How much charge puts LiH³⁺'s 2pπ level at −25/18?

An electron in ℝ³ has H = −½Δ − λ(3/r_A + 1/r_B) in atomic units, with A and B fixed 3 apart. 2pπ is the lowest level with axial angular momentum 1. We enclose the coupling λ at which its energy is −25/18.

Bounds are rounded outwards (lower ones down, upper ones up), and the denominator ⟨P·WP⟩ is rounded down. Gaps come from the printed bounds.

Put ξ = (r_A+r_B)/3, η = (r_B−r_A)/3 and ψ = (x+iy)e^(−2.5ξ)P(ξ,η), with AB along z. Times 2r_Ar_B, the equation becomes LP = λWP, with W = 12ξ + 6η ≥ 6 and
LP = −(ξ²−1)(P_ξξ − 5P_ξ) − 4ξ(P_ξ − 2.5P) − (1−η²)(P_ηη − 6.25P) + 4ηP_η.
L is symmetric for the weight [(ξ²−1)(1−η²)]e^(−5ξ), under which ξ and η are independent, with ⟨ξ⟩ = 43/30, ⟨ξ²⟩ = 161/75, ⟨ξ³⟩ = 169/50, ⟨ξ⁴⟩ = 2111/375, ⟨η²⟩ = 1/5, ⟨η⁴⟩ = 3/35, ⟨η⁶⟩ = 1/21, ⟨η⁸⟩ = 1/33, ⟨η¹⁰⟩ = 3/143 and ⟨η¹²⟩ = 1/65.

λ is the lowest eigenvalue of this problem, and Temple's bound needs a floor ρ under the second. The values of 1/λ are the eigenvalues of the attraction relative to −½Δ + 25/18. For one charge Z they are (3/5)Z times 1/2 (once), 1/3, 1/4, …, from hydrogen's levels at m = 1. By Weyl's inequality, the sum's second is at most A's second plus B's first. So 1/λ₂ ≤ (9/5)(1/3) + (3/5)(1/2), and ρ = 10/9 will do. Adding the two top ones already gives λ ≥ 5/6.

L acts as
L(1) = 6.25 + 10ξ − 6.25η²,
L(η) = 10.25η + 10ξη − 6.25η³,
L(η²) = −2 + 16.25η² + 10ξη² − 6.25η⁴,
L(η³) = −6η + 24.25η³ + 10ξη³ − 6.25η⁵,
L(ξη⁴) = −12ξη² − 5η⁴ + 30.25ξη⁴ + 15ξ²η⁴ − 6.25ξη⁶,
so P = 3 + 5η + 6η² + 4η³ + ξη⁴ has LP = 6.75 + 30ξ + 27.25η + 50ξη + 78.75η² + 48ξη² + 65.75η³ + 40ξη³ − 42.5η⁴ + 30.25ξη⁴ − 25η⁵ + 15ξ²η⁴ − 6.25ξη⁶ and WP = 36ξ + 18η + 60ξη + 30η² + 72ξη² + 36η³ + 48ξη³ + 24η⁴ + 12ξ²η⁴ + 6ξη⁵.
Then ⟨P·LP⟩/⟨P·WP⟩ ≈ 606.451/618.081, the mean, is between 0.9811 and 0.9812, so λ ≤ 0.9812. The residual f = LP − 0.98WP is
6.75 − 5.28ξ + 9.61η − 8.8ξη + 49.35η² − 22.56ξη² + 30.47η³ − 7.04ξη³ − 66.02η⁴ + 30.25ξη⁴ − 25η⁵ + 3.24ξ²η⁴ − 5.88ξη⁵ − 6.25ξη⁶.
Averaged over η, f² is about 189.89 − 265.20ξ + 101.50ξ² − 4.8037ξ³ + 0.31811ξ⁴, and its exact coefficients give ⟨f²⟩ ≤ 13.3. The variance is at most ⟨f²/W⟩/⟨P·WP⟩, and W ≥ 6 puts that under 13.3/(6×618.081) ≤ 0.00359. Temple's bound, mean − variance/(ρ − mean), is λ ≥ 0.9811 − 0.00359/(10/9 − 0.9812) ≥ 0.953.

Goerisch's device recovers what W ≥ 6 wastes: for any polynomial w, ⟨f²/W⟩ ≤ 2⟨fw⟩ − ⟨Ww²⟩ + ⟨(f−Ww)²⟩/6. From 2.22 at w = 0, the best w of degrees (0,1) in ξ and η gives 2.05 (λ ≥ 0.9555), (1,2) gives 1.24 (λ ≥ 0.9656), (1,4) gives 0.796 (λ ≥ 0.9711), (2,6) gives 0.691 (λ ≥ 0.9724) and (4,8) gives 0.685 (λ ≥ 0.9725).

At w = 0, dropping any term but the 3 from 3 + 5η + 6η² + 4η³ + ξη⁴ leaves only λ ≤ 1.06 without 5η, [0.14, 1.02] without 6η², [0.687, 0.997] without 4η³ and [0.935, 0.982] without ξη⁴.

Lehmann's method maximizes Temple's bound over all P of given degrees in ξ and η, still with ρ = 10/9. The small w has the same degrees as P, and the large w, which the gap refers to, one more in ξ and two more in η. Each row raises whichever degree turns out to help more.
degrees | λ ≥ (small w) | λ ≥ (large w) | λ ≤ | gap/λ | time
(0,0) | none | none | 1.125 | – | 1 ms
(0,1) | 0.371 | 0.768 | 1.023 | 26% | 2 ms
(0,2) | 0.863 | 0.933 | 0.988 | 5.6% | 3 ms
(0,3) | 0.945 | 0.967 | 0.982 | 1.5% | 4 ms
(0,4) | 0.9615 | 0.9744 | 0.9808 | 0.65% | 6 ms
(1,4) | 0.97736 | 0.97860 | 0.97954 | 0.096% | 20 ms
(1,5) | 0.97905 | 0.97933 | 0.97949 | 0.016% | 20 ms
(2,5) | 0.979334 | 0.979416 | 0.979477 | 0.0062% | 50 ms
(2,6) | 0.9794540 | 0.9794671 | 0.9794744 | 0.00075% | 70 ms

By scaling, charges 3 and 1 at the distance 3λ have the energy (−25/18)/λ². By the virial theorem, distance times energy falls as they part, so LiH³⁺ at 3 has 2pπ below (−25/18)/0.979475 ≤ −1.417.